Contact forces on a line: energy bounds for AABBC with masses 6 : 6 : 1

Particles on a continuous line, at zero total momentum, have H = Σpᵢ²/2mᵢ − Σgᵢⱼ δ(xᵢ − xⱼ), with ħ = 1, masses m_A = 6, m_B = 6 and m_C = 1, and couplings g_AA = −1, g_AB = 2, g_AC = 3, g_BB = 2 and g_BC = 4. Like particles are bosons. Bound the bottom E of the spectrum of AABBC, and test its stability.

Bounds given as decimals are rounded outwards (lower ones down, upper ones up), and decimal values of ε down. Percentages come from the printed numbers.

Pairs. If the kinetic energy is shared out as Σaᵢⱼpᵢⱼ², with pᵢⱼ conjugate to xᵢ − xⱼ, each attractive pair contributes at least −g²/4a. With μ the reduced mass, the naive a = 1/(8μ) drops the pairs' overall motion, and Hall and Post's a = (mᵢ + mⱼ)/(2μΣm) does not. Their optimized version also mixes spectators' momenta into each pᵢⱼ (particles are numbered alphabetically). Percentages are gaps to the best upper bound, relative to its size.
The attractive pairs AB, AC, BB and BC get a = (1/24, 7/48, 1/24, 7/48) and E ≥ 4 × (−24) + 2 × (−108/7) − 24 + 2 × (−192/7) = −1440/7 (122%), or a = (2/25, 49/300, 2/25, 49/300) and E ≥ 4 × (−25/2) + 2 × (−675/49) − 25/2 + 2 × (−1200/49) = −13625/98 (50%). With p₁₃ = (p₁ − p₃)/2 − (23/176)p₂ − (1/16)p₄ − (7/88)p₅, p₁₅ = (p₁ − p₅)/2 + (65/352)p₂ + (37/176)(p₃ + p₄), p₃₄ = (p₃ − p₄)/2 and p₃₅ = (p₃ − p₅)/2 + (22/81)(p₁ + p₂) + (85/324)p₄, the shares can be a = (0.082657, 0.17593, 0.077871, 0.22584), rounded down, and E ≥ −122.24 (32%).

Orderings. Cut space into the orderings of the particles, and split each contact's g into shares y and y′ for the two orderings that meet there. In one ordering, give the particles numbers u that step up by y from left to right. Completing the squares |∂ᵢΨ + 2mᵢuᵢΨ|², with Σmu shifted to 0, absorbs those shares and leaves the energy ε = −2[Σmu² − (Σmu)²/Σm], so E ≥ min ε. One choice is y = g/2. Another is Barta's, 2mᵢuᵢ = −∂ᵢ ln ψ for ψ = exp(−Σκᵢⱼ|xᵢ − xⱼ|) with κ = μg, and then ε is ψ's local energy. Mirror images are counted together.
Here κ = −3 (AA), 6 (AB), 18/7 (AC), 6 (BB) and 24/7 (BC).
ordering | ε for y = g/2 | 2mu from ψ | its ε
AABBC | −45 | −81/7, −123/7, 18/7, 102/7, 12 | −12459/98
AABCB | −4797/25 | −81/7, −123/7, 18/7, 36/7, 150/7 | −1245/14
AACBB | −177 | −81/7, −123/7, −12/7, 66/7, 150/7 | −8235/98
ABABC | −2088/25 | −81/7, −66/7, −39/7, 102/7, 12 | −10863/98
ABACB | −5247/25 | −81/7, −66/7, −39/7, 36/7, 150/7 | −1017/14
ABBAC | −1932/25 | −81/7, −66/7, 18/7, 45/7, 12 | −9267/98
ABBCA | −213 | −81/7, −66/7, 18/7, 48/7, 81/7 | −753/14
ABCAB | −6378/25 | −81/7, −66/7, 0, −3/7, 150/7 | −5571/98
ABCBA | −312 | −81/7, −66/7, 0, 66/7, 81/7 | −3639/98
ACABB | −4308/25 | −81/7, −48/7, −87/7, 66/7, 150/7 | −1305/14
ACBAB | −213 | −81/7, −48/7, −18/7, −3/7, 150/7 | −147/2
BAABC | −738/25 | −150/7, 3/7, −39/7, 102/7, 12 | −12795/98
BAACB | −117 | −150/7, 3/7, −39/7, 36/7, 150/7 | −1293/14
BABAC | −1932/25 | −150/7, 3/7, 18/7, 45/7, 12 | −11199/98
BACAB | −204 | −150/7, 3/7, 0, −3/7, 150/7 | −7503/98
BBAAC | −33 | −150/7, −66/7, 87/7, 45/7, 12 | −13131/98
Halving is limited by ABCBA, where u = (0, 1, 3, 5, 6) and E ≥ −2[381 − 75²/25] = −312 (237%). Barta's choice is limited by BBAAC, and gives E ≥ −13131/98 (45%).

Best shares. Maximizing min ε, with y + y′ ≥ g at each contact, is a convex problem, whose solution is rounded here. The last column compares its multipliers with the orderings' probabilities in the best one-term trial state, each rounded so that they add up to 1.
ordering | y | ε | probability
AABBC | −0.5, 1.39, 1, 4.02 | −94.53 | 0.100 / 0.083
AABCB | −0.5, 1.38, 2.13, −0.02 | −94.53 | 0.042 / 0.041
AACBB | −0.5, 0.54, 1.87, 1 | −94.49 | 0.037 / 0.035
ABABC | 0.42, 0.61, 1.31, 4.05 | −94.34 | 0.109 / 0.100
ABACB | 0.41, 0.62, 2.45, −0.05 | −94.61 | 0.045 / 0.050
ABBAC | 0.58, 1, 0.69, 4.31 | −94.46 | 0.122 / 0.124
ABBCA | 0.68, 1, 2.94, −1.31 | −94.14 | 0.060 / 0.091
ABCAB | 0.51, 1.11, 0.55, 1.38 | −94.43 | 0.043 / 0.054
ABCBA | 0.62, 1.06, 1.06, 0.62 | −94.71 | 0.025 / 0.040
ACABB | −1.5, 2.46, 1.33, 1 | −94.44 | 0.047 / 0.048
ACBAB | −1.41, 2.89, 0.67, 1.32 | −94.50 | 0.051 / 0.062
BAABC | 1.58, −0.5, 1.51, 3.96 | −94.44 | 0.083 / 0.068
BAACB | 1.59, −0.5, 2.56, 0.04 | −94.39 | 0.035 / 0.034
BABAC | 1.42, 0.5, 0.49, 4.41 | −94.57 | 0.098 / 0.085
BACAB | 1.49, 0.44, 0.44, 1.49 | −94.05 | 0.017 / 0.019
BBAAC | 1, 1.5, −0.5, 4.5 | −94.68 | 0.086 / 0.066
So E ≥ −94.71, and with six decimals in y, E ≥ −94.47 (2.0%, 0.1 s).

Upper bounds. The state exp(−Σ c × gap between neighbours) is continuous if each rate c depends only on the two groups that the gap separates, and an ordering then has weight Π1/c, as does its mirror image.
Barta's ψ has c = 81/7 (A|ABBC), 150/7 (B|AABC), 12 (C|AABB), 204/7 (AA|BBC), 21 (AB|ABC), 129/7 (AC|ABB), 216/7 (BB|AAC) and 186/7 (BC|AAB), and the weighted mean of its ε gives E ≤ −88.21. Rates (15, 22, 11, 29, 24, 21, 31, 26) give −91.83, and a sum of six such terms gives −92.64 (8.4 s).

Result. The same method bounds the fragments, whose energies are the break-up thresholds. For the whole cluster, −94.47 ≤ E ≤ −92.64. The thresholds obey E(ABBC) ≥ −61.84, E(AABB) ≥ −39.57, E(AABC) ≥ −38.66 and E(ABC) + E(AB) ≥ −28.96, and the rest are no lower than the last, so AABBC is stable by at least 30.